Two equal rooms joined by two doors

The hard box 0 < x < 4, 0 < y < 5 has a thin hard wall at x = 2, open for 1 < y < 2 and 3 < y < 4. Bound the lowest levels of the continuum −∇².

Bounds, including those on the lowest level's shift, are rounded outwards (lower ones down, upper ones up). Gaps and the shift come from the printed numbers.

Without the wall, the first levels are 41π²/400 = 1.012 and 89π²/400 = 2.196. With the doors shut, the first is 29π²/100 = 2.86219. At energy E, the mode sin qy with q = mπ/5 has κ = √(q² − E), and with unit value at the wall and zero at both ends, its slope drops there by D = 2κ coth 2κ.

Weinstein's method lowers the levels by relaxing ψ = 0 on the wall to the single condition ∫gψ dy = 0. Take g = 2 on (0, 0.75), 9 on (0.75, 1), 12 on (2, 2.25), 6 on (2.25, 2.75), 12 on (2.75, 3), 9 on (4, 4.25) and 2 on (4.25, 5), so that G = ∫g sin qy dy = [2 + 7 cos(3q/4) − 9 cos(q) + 12 cos(2q) − 6 cos(9q/4) + 6 cos(11q/4) − 12 cos(3q) + 9 cos(4q) − 7 cos(17q/4) − 2 cos(5q)]/q. At E = 2.19:

m | κ | D | G | G²/D ≤
1 | 1.33986i | −5.383 | 11.859 | −26.12
3 | 1.1675 | 2.379 | −1.176 | 0.59
5 | 2.7712 | 5.5426 | 8.7902 | 13.95
7 | 4.142 | 8.284 | −2.953 | 1.06
9 | 5.458 | 10.92 | −3.776 | 1.31
11 | 6.751 | 13.50 | 2.179 | 0.36
13 | 8.033 | 16.07 | −0.823 | 0.05
15 | 9.308 | 18.62 | 6.831 | 2.51
17 | 10.58 | 21.16 | −1.638 | 0.13
19 | 11.846 | 23.69 | −1.151 | 0.06

The modes that the table skips have G = 0. The later terms add at most 0.92, for a total of at most −5.18. A negative total means that the constraint removes the one level below E, so λ₁ ≥ 2.19. From above, let ψ solve −∇²ψ = Eψ in each room. Across the doors it is piecewise linear, with 0 at the ends and 1 at 1.5 and 1 at 3.5. Its transform is F = [−2 sin(q) + 4 sin(3q/2) − 2 sin(2q) − 2 sin(3q) + 4 sin(7q/2) − 2 sin(4q)]/q². At E = 2.48:

m | κ | D | F | F²D ≤
1 | 1.44403i | −11.146 | 0.80238 | −7.175
3 | 1.036 | 2.139 | 0.2868 | 0.176
5 | 2.7184 | 5.437 | −0.8106 | 3.573
7 | 4.1066 | 8.213 | 0.203 | 0.339
9 | 5.431 | 10.86 | 0.3949 | 1.694
11 | 6.730 | 13.46 | −0.2643 | 0.941
13 | 8.015 | 16.03 | −0.059 | 0.056
15 | 9.292 | 18.58 | 0.090 | 0.151
17 | 10.565 | 21.13 | −0.009 | 0.002
19 | 11.834 | 23.67 | −0.002 | 0.001

The modes that the table skips have F = 0. The later terms add at most 0.209, for a total of at most −0.033. This has the sign of ∫|∇ψ|² − Eψ², so λ₁ ≤ 2.48. With several functions of each kind the sums become matrices, whose negative eigenvalues count the levels. The first row below starts afresh, with a constant g on each piece of wall and a single hat function in each door, and later rows subdivide these, most finely near the wall's tips. Levels that the first row already fixes to within 0.05% are left out.

functions g, ψ | λ₁ | λ₂ | λ₃ | λ₅ | λ₁'s gap/shift | time
3, 2 | 2.17 to 2.48 | 2.807 to 2.863 | 2.86 to 3.51 | 5.68 to 5.96 | 60% | 80 ms
10, 6 | 2.29 to 2.41 | 2.862 to 2.863 | 3.24 to 3.40 | 5.823 to 5.889 | 23% | 0.1 s
20, 14 | 2.329 to 2.358 | 2.862 to 2.863 | 3.304 to 3.343 | 5.845 to 5.861 | 5.6% | 0.1 s
44, 34 | 2.3422 to 2.3445 | 2.862 to 2.863 | 3.321 to 3.325 | 5.851 to 5.854 | 0.44% | 0.3 s

The shift of λ₁ from the shut room is 0.5176 to 0.5200, and the table divides by the first. This shift is also the splitting from the lowest odd state, since that ignores the doors.